Stability against breakup of charges (+3, +4, −3, −3) of masses (3, 2, 1, 1)

Four point charges move in continuous three-dimensional space, with H = Σ pᵢ²/2mᵢ + Σᵢ<ⱼ qᵢqⱼ/rᵢⱼ and ħ = 1. Particles 1 to 4 have charges +3, +4, −3, −3 and masses 3, 2, 1, 1. E is the bottom of the spectrum, at zero total momentum, with identical particles symmetric in space. Labels such as 13 name groups of particles. Is there a bound state, and by how much?

All bounds are rounded outwards (lower ones down, upper ones up), with T and the required −V rounded up. Percentages come from the printed numbers and, except the first trial function's, are rounded down.

By the HVZ theorem the continuum starts at the lowest breakup into two fragments. A trial energy proves binding only against lower bounds on those. A fragment with no attraction counts as 0, and a pair with attraction −g/r and ν = 1/mᵢ + 1/mⱼ has −g²/(2ν). Triples are bounded below by a verified local energy (Barta) or by their pairs. Upper bounds come from Gaussians or from their own breakups. Rounded outwards:
13, 14: g = 9, ν = 4/3, energy −30.375
23, 24: g = 12, ν = 1.5, energy −48
123, 124: [−48.081, −48.000], not shown to be below its pair 23
134: [−31.950, −31.763], at least 4.5% below its pair 13
234: [−58.908, −58.753], at least 22% below its pair 23

The breakups, up to symmetry, are:
fragments | their charges | energy
13 + 24 | 0, +1 | −78.375
234 + 1 | −2, +3 | [−58.908, −58.753]
123 + 4 | +4, −3 | [−48.081, −48.000]
134 + 2 | −3, +4 | [−31.950, −31.763]
12 + 34 | +7, −6 | 0
The lowest is 13 + 24.

A first trial function is exp(−Σ aᵢⱼrᵢⱼ²), with a₁₃ = a₁₄ = 4.2, a₂₃ = a₂₄ = 9.1 and the rest zero. Its kinetic energy is (3/2)Σaν ≈ (3/2)(2 × 4.2 × 4/3 + 2 × 9.1 × 1.5) ≈ 57.8. Each ⟨1/r⟩ is √(8/(πΩ)), where Ω is the pair's resistance in a network of conductances aᵢⱼ: Ω₁₂ = 0.1740, Ω₁₃ = Ω₁₄ = 0.1566, Ω₂₃ = Ω₂₄ = 0.09254, Ω₃₄ = 0.1504. The potential energy is 12 × 3.826 − 18 × 4.032 − 24 × 5.246 + 9 × 4.115 ≈ −115.5. The total, about −57.7, is 26% short of −78.375.

Sums of such Gaussians, symmetrized and with every aᵢⱼ locally optimized as a random search adds terms, under a growing cap on their widths, give in ball arithmetic the upper bounds U. Margins are relative, and rounded down.
Gaussians | U | margin below −78.375 | seconds
1 | −66.6 | −15.1% | 0.03
3 | −76.4 | −2.52% | 0.09
8 | −80.3 | 2.45% | 0.3
20 | −81.511 | 4.00% | 1.2
60 | −81.756 | 4.31% | 3.7
200 | −81.777 | 4.34% | 17

U first passes −78.375 with eight Gaussians. The system is bound, by at least 3.40. A separate splitting of H into triples gives E ≥ −91.60, so the binding energy is at most 13.3.

In the last trial state (⟨1/r⟩ is rounded so as to raise the energy, and ⟨r⟩ is uncertified):
pairs | qᵢqⱼ | ⟨1/r⟩ | ⟨r⟩ | ⟨r⟩ of the pair alone
12 | +12 | 3.3178 | 0.379 | –
13, 14 | −9 | 5.0232 | 0.309 | 0.222
23, 24 | −12 | 6.0052 | 0.275 | 0.188
34 | +9 | 3.4641 | 0.385 | –
Its potential energy is thus V ≤ −163.55, and its kinetic energy is found to be T ≤ 23.401/m₁ + 36.122/m₂ + 27.959/m₃ + 27.959/m₄. For other masses the same state, best dilated, gives E ≤ −V²/(4T). That proves binding if it's below each breakup whose fragments don't have opposite charges, since a 1/r tail binds any that do. For example:
change | T | E ≤ | those breakups ≥ | verdict
m₁ × 0.8 | 83.730 | −79.86 | −76.59 (13 + 24) | bound
m₁ × 1.25 | 80.220 | −83.36 | −79.98 (13 + 24) | bound
m₂ × 0.8 | 86.295 | −77.49 | −74.69 (13 + 24) | bound
m₂ × 1.25 | 78.168 | −85.54 | −81.81 (13 + 24) | bound
m₃ × 0.8 | 88.770 | −75.33 | −73.58 (13 + 24) | bound
m₃ × 1.25 | 76.188 | −87.77 | −85.76 (14 + 23) | bound
m₃ and m₄ × 0.8 | 95.759 | −69.83 | −66.73 (13 + 24) | bound
m₃ and m₄ × 1.25 | 70.596 | −94.72 | −91.12 (13 + 24) | bound
At the original masses it's enough that −V ≥ 160.12 > √(4 × 81.780 × 78.375). The repulsions add up to at most 71.00 and can only raise thresholds, so they could all be 4.8% stronger.

Suppose that only one level of the trial state's symmetry lay below ρ = −78.375, which isn't proved. With the state's variance of 125 and ρ − U ≥ 3.40, Temple's inequality would give E ≥ −81.77759 − 125/3.40 ≥ −118.6, no better than −91.60. A further calculation, which weights the residual by the inverse kinetic energy (Lehmann and Goerisch), would give −81.8198. Without the hypothesis, this shows only that some level lies between that value and ρ.